The saturation field of the spin-(3/2, 1) XX chain with biquadratic exchange

Each cell n ∈ ℤ has spins aₙ and bₙ of lengths 3/2 and 1 (ħ = 1), and

H = H₀ − h Sᶻ_total, with H₀ = Σₙ [aˣₙbˣₙ + aʸₙbʸₙ + bˣₙaˣₙ₊₁ + bʸₙaʸₙ₊₁ − 0.2 [(aₙ·bₙ)² + (bₙ·aₙ₊₁)²]].

Bracket h_sat, the least h at which the polarized state is a ground state.

Bounds and percentage ranges are rounded outwards (lower ends down, upper ends up), but values after ≈ are rounded to the nearest. Excesses come from the printed numbers.

The polarized state has ⟨H₀⟩ = −0.9 per cell. A magnon (one spin lowered by a step) of momentum k costs an eigenvalue of h + T, where the Hermitian matrix T has

T_aa = 0.2, T_bb = 0.3, T_ab = 0.45√6 (1 + e^(−ik)).

With u = cos k, det(h + T) = h² + 0.5h − 2.43u − 2.37. This is h² + 0.5h − 4.8 at k = 0 and (h + 0.2)(h + 0.3) at k = π. Over all k, the largest root in h occurs at k = 0. Below it a magnon lowers the energy, so h_sat ≥ h₁ = (−5 + √1945)/20 ≈ 1.95511.

N magnons that change H₀ by E prove h_sat ≥ −E/N. A site named twice is lowered twice. On Bloch sums of the magnon pairs a₁a₁, a₁b₁, b₁b₁ and b₁a₂ with momentum 0, H₀ changes by [[0, 1.1√2, −0.4√3, 1.1√2], [1.1√2, 0, 0.65√6, 0], [−0.4√3, 0.65√6, −0.6, 0.65√6], [1.1√2, 0, 0.65√6, 0]], with lowest level at most −3.6986, so h_sat ≥ 1.8493, not yet above h₁. Each row below limits the span from the first magnon to the last, in sites ordered a₁, b₁, a₂, …, which cramps the larger N.

N | greatest span | states | momentum | mean span | h_sat ≥ | above h₁?
2 | 48 | 98 | 0 | 1.1 | 2.1824 | yes
3 | 24 | 649 | 0 | 3.9 | 2.1592 | yes
4 | 12 | 884 | 0 | 5.8 | 2.1819 | yes
5 | 8 | 856 | 0 | 5.6 | 2.1359 | yes
6 | 6 | 605 | 0 | 5.0 | 1.9538 | no

The two magnons favour b₁b₁ (20%), a₁b₁ (19%) and b₁a₂ (19%), with the rest spread over other configurations. A matrix-product state of bond dimension 16 has ⟨H₀⟩ ≤ −2.92609 and ⟨Sᶻ⟩ ≥ 1.58398 per cell, which gives h_sat ≥ (−0.9 + 2.92609)/(2.5 − 1.58398) ≥ 2.2118.

From above, H is the sum of the translates of

K = aˣ₁bˣ₁ + aʸ₁bʸ₁ + bˣ₁aˣ₂ + bʸ₁aʸ₂ − (1/5) [(a₁·b₁)² + (b₁·a₂)²] − h[(1/2) (aᶻ₁ + aᶻ₂) + bᶻ₁],

whose polarized state lies below all its states with 1, 2, 3 and 4 magnons beyond h ≈ 1.955, 2.4164, 2.164 and 1.824 respectively (no larger number needs more than the highest of these), so h_sat ≤ 2.417. Longer runs of sites, and added terms that cancel between translates, give these upper bounds:

best cluster tried of each length | equal shares | best terms added | excess over 2.2118 | time
a₁b₁a₂ | 2.417 | 2.417 | 9.3% | 0.07 s
a₁…b₂ | 2.972 | 2.317 | 4.8% | 0.1 s
a₁…a₃ | 2.448 | 2.268 | 2.5% | 0.5 s
a₁…b₃ | 2.601 | 2.238 | 1.2% | 8 s

So 2.2118 ≤ h_sat ≤ 2.238, which exceeds h₁ by 13.1 to 14.5%. The lower bound comes from the matrix-product state, and the upper from the row a₁…b₃, by separate certificates that are not printed.

With coupling g on (aₙ·bₙ)² + (bₙ·aₙ₊₁)², and 2, 3 and 4 magnons kept within spans of only 32, 16 and 10 sites, which can understate or hide their binding:

g | h₁ | reached at | from 2 to 4 magnons | best upper bound on a₁…a₃
−0.1 | (−5 + √8665)/40 ≈ 2.2021 | k = 0 | no clear gain | 2.2151
−0.3 | (−15 + √6945)/40 ≈ 1.7084 | k = 0 | 2.3394 (N = 2) | 2.4063
−0.4 | (−5 + √385)/10 ≈ 1.4621 | k = 0 | 2.5631 (N = 2) | 2.6041
−0.6 | (−15 + √1185)/20 ≈ 0.9712 | k = 0 | 3.0953 (N = 2) | 3.1103
−0.8 | (−5 + √55)/5 ≈ 0.4832 | k = 0 | 3.6777 (N = 2) | 3.6834